Delsarte–Yudin bounds for 135 particles on the sphere S² with the Yukawa repulsion exp(−12r)/r

N = 135 classical particles lie on the unit sphere in ℝ³, and r is the chord between two. The energy E sums exp(−12r)/r over all 9045 pairs, and E₀ is its minimum.

Bounds are rounded outwards (lower ones down, upper ones up). Gaps come from the printed bounds, and shares of the gap are rounded so that they add up.

Write exp(−12r)/r as f(t), with t = x·y = 1 − r²/2. The zonal polynomials of S² are P₁ = t, P₂ = (3t² − 1)/2, P₃ = (5t³ − 3t)/2, P₄ = (35t⁴ − 30t² + 3)/8, P₅ = (63t⁵ − 70t³ + 15t)/8, P₆ = (231t⁶ − 315t⁴ + 105t² − 5)/16, P₇ = (429t⁷ − 693t⁵ + 315t³ − 35t)/16, … By the addition theorem, each structure factor S_k = 1 + (2/135) Σ_pairs P_k(t) is a sum of squares. For h = Σ c_k P_k,
E = 9112.5 c₀ − 67.5 h(1) + Σ_pairs (f − h) + 67.5 Σ_(k≥1) c_k S_k,
so E₀ ≥ 9112.5 c₀ − 67.5 h(1) if h ≤ f and c₁, c₂, … ≥ 0.

Where should h touch f? The uniform moments are ⟨t^j⟩ = 0, 1/3, 0, 1/5, 0, 1/7, 0, 1/9, 0, … If S₁ to S_m vanished, a particle's 134 partners would have Σ t^j = 135⟨t^j⟩ − 1 = −1, 44, −1, 26, −1, 128/7, −1, 14, −1, … up to j = m. Rule m, the Gauss or Radau quadrature for these sums, puts w partners at each root t of a polynomial. As f's derivatives are nonnegative, its Hermite interpolant there is an h ≤ f. Each has c_k ≥ 0, and proves E₀ ≥ 67.5 Σ w f. The last column is the rule's own 1 + Σ w P_(m+1)(t), which no real configuration can make negative. The table skips some m, and its entries are calculated from the unrounded t and w.
m | polynomial | t (w) | f(t) | lower bound | S_(m+1)
1 | 134t + 1 | −0.007 (134) | 2.820×10⁻⁸ | 0.0002 | −66
2 | (t + 1)(133t − 43) | −1 (33.49), 0.323 (100.51) | 1.888×10⁻¹¹, 7.438×10⁻⁷ | 0.005 | −73
3 | 131t² + 2t − 43 | −0.581 (66.98), 0.565 (67.02) | 3.048×10⁻¹⁰, 1.484×10⁻⁵ | 0.06 | −50
4 | (t + 1)(215t² − 82t − 43) | −1 (14.88), −0.295 (68.64), 0.677 (50.47) | 1.888×10⁻¹¹, 2.538×10⁻⁹, 8.040×10⁻⁵ | 0.2 | −54
7 | 833t⁴ + 28t³ − 702t² − 12t + 69 | −0.862 (23.28), −0.346 (43.64), 0.328 (43.65), 0.846 (23.43) | 4.534×10⁻¹¹, 1.719×10⁻⁹, 7.877×10⁻⁷, 0.002304 | 3.6 | −36
14 | degree 8 | −1 (2.08), −0.889 (12.34), …, 0.449 (23.14), 0.748 (16.76), 0.934 (8.29) | 1.888×10⁻¹¹, 3.816×10⁻¹¹, …, 3.206×10⁻⁶, 0.0002801, 0.03588 | 20.41 | −25
20 | degree 11 | −1 (1.04), −0.944 (6.3), …, 0.639 (14.16), 0.823 (10.48), 0.946 (6.06) | 1.888×10⁻¹¹, 2.687×10⁻¹¹, …, 4.408×10⁻⁵, 0.001328, 0.05919 | 25.196 | −3.2
21 | degree 11 | −0.984 (2.76), −0.914 (6.73), …, 0.641 (14.03), 0.823 (10.43), 0.946 (6.05) | 2.084×10⁻¹¹, 3.246×10⁻¹¹, …, 4.528×10⁻⁵, 0.001342, 0.05930 | 25.211 | 16
At m = 22, the rule has a root outside (−1, 1). Rule 21 has S₂₃ = 17, S₂₄ = −15, S₂₅ = −1.0, S₂₆ = 0.44, S₂₇ = −1.7.

For an explicit h of degree 7, round the nodes to −0.9, −0.9, −0.3, −0.3, 0.3, 0.3, 0.8, 0.8 (doubled where h is tangent). Calculated unrounded and shown to 5 decimals (or to one digit where that would give 0), f's divided differences are
order 0: 4×10⁻¹¹, 4×10⁻¹¹, 2×10⁻⁹, 2×10⁻⁹, 6×10⁻⁷, 6×10⁻⁷, 0.0008, 0.0008
order 1: 2×10⁻¹⁰, 4×10⁻⁹, 2×10⁻⁸, 1×10⁻⁶, 0.00001, 0.0016, 0.01717
order 2: 6×10⁻⁹, 3×10⁻⁸, 2×10⁻⁶, 0.00001, 0.00318, 0.03115
order 3: 3×10⁻⁸, 1×10⁻⁶, 0.00001, 0.00289, 0.05593
order 4: 1×10⁻⁶, 0.00001, 0.00261, 0.04822
order 5: 0.00001, 0.00153, 0.04146
order 6: 0.0009, 0.02349
order 7: 0.01329
h = 4×10⁻¹¹ + (2×10⁻¹⁰)(t + 0.9) + (6×10⁻⁹)(t + 0.9)² + (3×10⁻⁸)(t + 0.9)²(t + 0.3) + (1×10⁻⁶)(t + 0.9)²(t + 0.3)² + 0.00001(t + 0.9)²(t + 0.3)²(t − 0.3) + 0.0009(t + 0.9)²(t + 0.3)²(t − 0.3)² + 0.01329(t + 0.9)²(t + 0.3)²(t − 0.3)²(t − 0.8)
= −0.00006 − 0.00005t + 0.00154t² + 0.00133t³ − 0.01042t⁴ − 0.00914t⁵ + 0.01419t⁶ + 0.01329t⁷
= 0.00039 + 0.00126 P₁ + 0.00182 P₂ + 0.00211 P₃ + 0.00204 P₄ + 0.00156 P₅ + 0.00098 P₆ + 0.0005 P₇.
Here f − h = (t + 0.9)²(t + 0.3)²(t − 0.3)²(t − 0.8)² f⁽⁸⁾(ξ)/40320 ≥ 0, h(1) = 0.01066 and E₀ ≥ 2.

Rule 21 violates S₂₄ ≥ 0. Linear programs go further, with h ≤ f proved in interval arithmetic.
degree | k > 21 held at S_k ≈ 0 | nearest shells t (w) with w ≥ 0.01, uncertified | lower bound | next S_k ≤ −0.002 (k ≤ 52) | seconds
24 | 24 | 0.641 (13.99), 0.823 (10.42), 0.946 (6.05) | 25.214 | S₂₅ = −15 | 0.2
25 | 24, 25 | 0.642 (13.89), 0.824 (10.39), 0.946 (6.05) | 25.219 | S₂₆ = −13 | 0.3
26 | 24, 25, 26 | 0.646 (13.51), 0.824 (10.31), 0.946 (6.04) | 25.234 | S₂₇ = −8.8 | 0.2
27 | 23, 24, 25, 26, 27 | 0.65 (12.92), 0.825 (10.23), 0.946 (6.03) | 25.246 | S₂₈ = −11 | 0.3
52 | 23, 24, 25, 26, 27, 28, 29, 30, 31, 32, 33, 34, 35, 36, 39, 40, 41, 42, 46, 47, 48, 49, 50, 51, 52 | 0.793 (5.63), 0.844 (5.62), 0.947 (5.89) | 25.397 | – | 0.7

The best of 706 numerical descents has, numerically, the point group D3, 23 kinds of site and the Delaunay coordinations 5 (×12), 6 (×123), with t from −1 to 0.954. Its verified energy gives 25.397 ≤ E₀ ≤ 25.811. Relative to the upper bound, the gap is 100% at degree 1, 100% at 2, 100% at 3, 99% at 4, 86% at 7, 21% at 14, 2.4% at 20, 2.3% at 21, 2.3% at 24, 2.3% at 25, 2.2% at 26, 2.2% at 27 and 1.6% at 52.

Of the remaining gap of 0.414, Σ (f − h) supplies 54.1% (all shares are uncertified, and from unrounded values). Here the trial's pairs are assigned to the relaxed optimum's nearest shell in t, for the first 7 of 24:
r | partners, relaxed | partners, trial | share of gap
0.326 | 5.89 | 5.91 | 50.6%
0.559 | 5.62 | 5.91 | 2.8%
0.644 | 5.63 | 5.47 | 0.4%
0.839 | 10.4 | 10.71 | 0.3%
0.944 | 5.23 | 5.51 | under 0.1%
1.078 | 5.41 | 4.53 | under 0.1%
1.114 | 8.51 | 9.38 | under 0.1%
The S_k supply 45.9%, with 26.2% from those that the next table leaves out. Forbidding P_k at degree 52 adds the last column to the relative gap. A 0 means zero within the solvers' tolerance.
k | c_k | relaxed S_k | trial S_k | share of gap | loss
1 | 0.0205 | 0 | 0 | 0% | 98%
2 | 0.0324 | 0 | 0.00011 | 0.1% | 98%
19 | 0.00100 | 0 | 0.039 | 0.6% | 1.7%
20 | 0.000287 | 0 | 0.95 | 4.5% | 0.22%
21 | 0 | 6.7 | 9.6 | 0% | 0
22 | 0 | 12 | 4.7 | 0% | 0
23 | 0.000162 | 0 | 0.76 | 2.0% | 0.14%
24 | 0.000384 | 0 | 1.4 | 9.0% | 0.40%
26 | 0.000740 | 0 | 0.29 | 3.5% | 0.39%

No slack term can exceed the gap, so a ground state has every r ≥ 0.17 (by interval bounds on the last f − h; the trial's least is 0.303) and S₁ ≤ 0.414/(67.5c₁) ≤ 0.30, or |Σx| ≤ 6.4.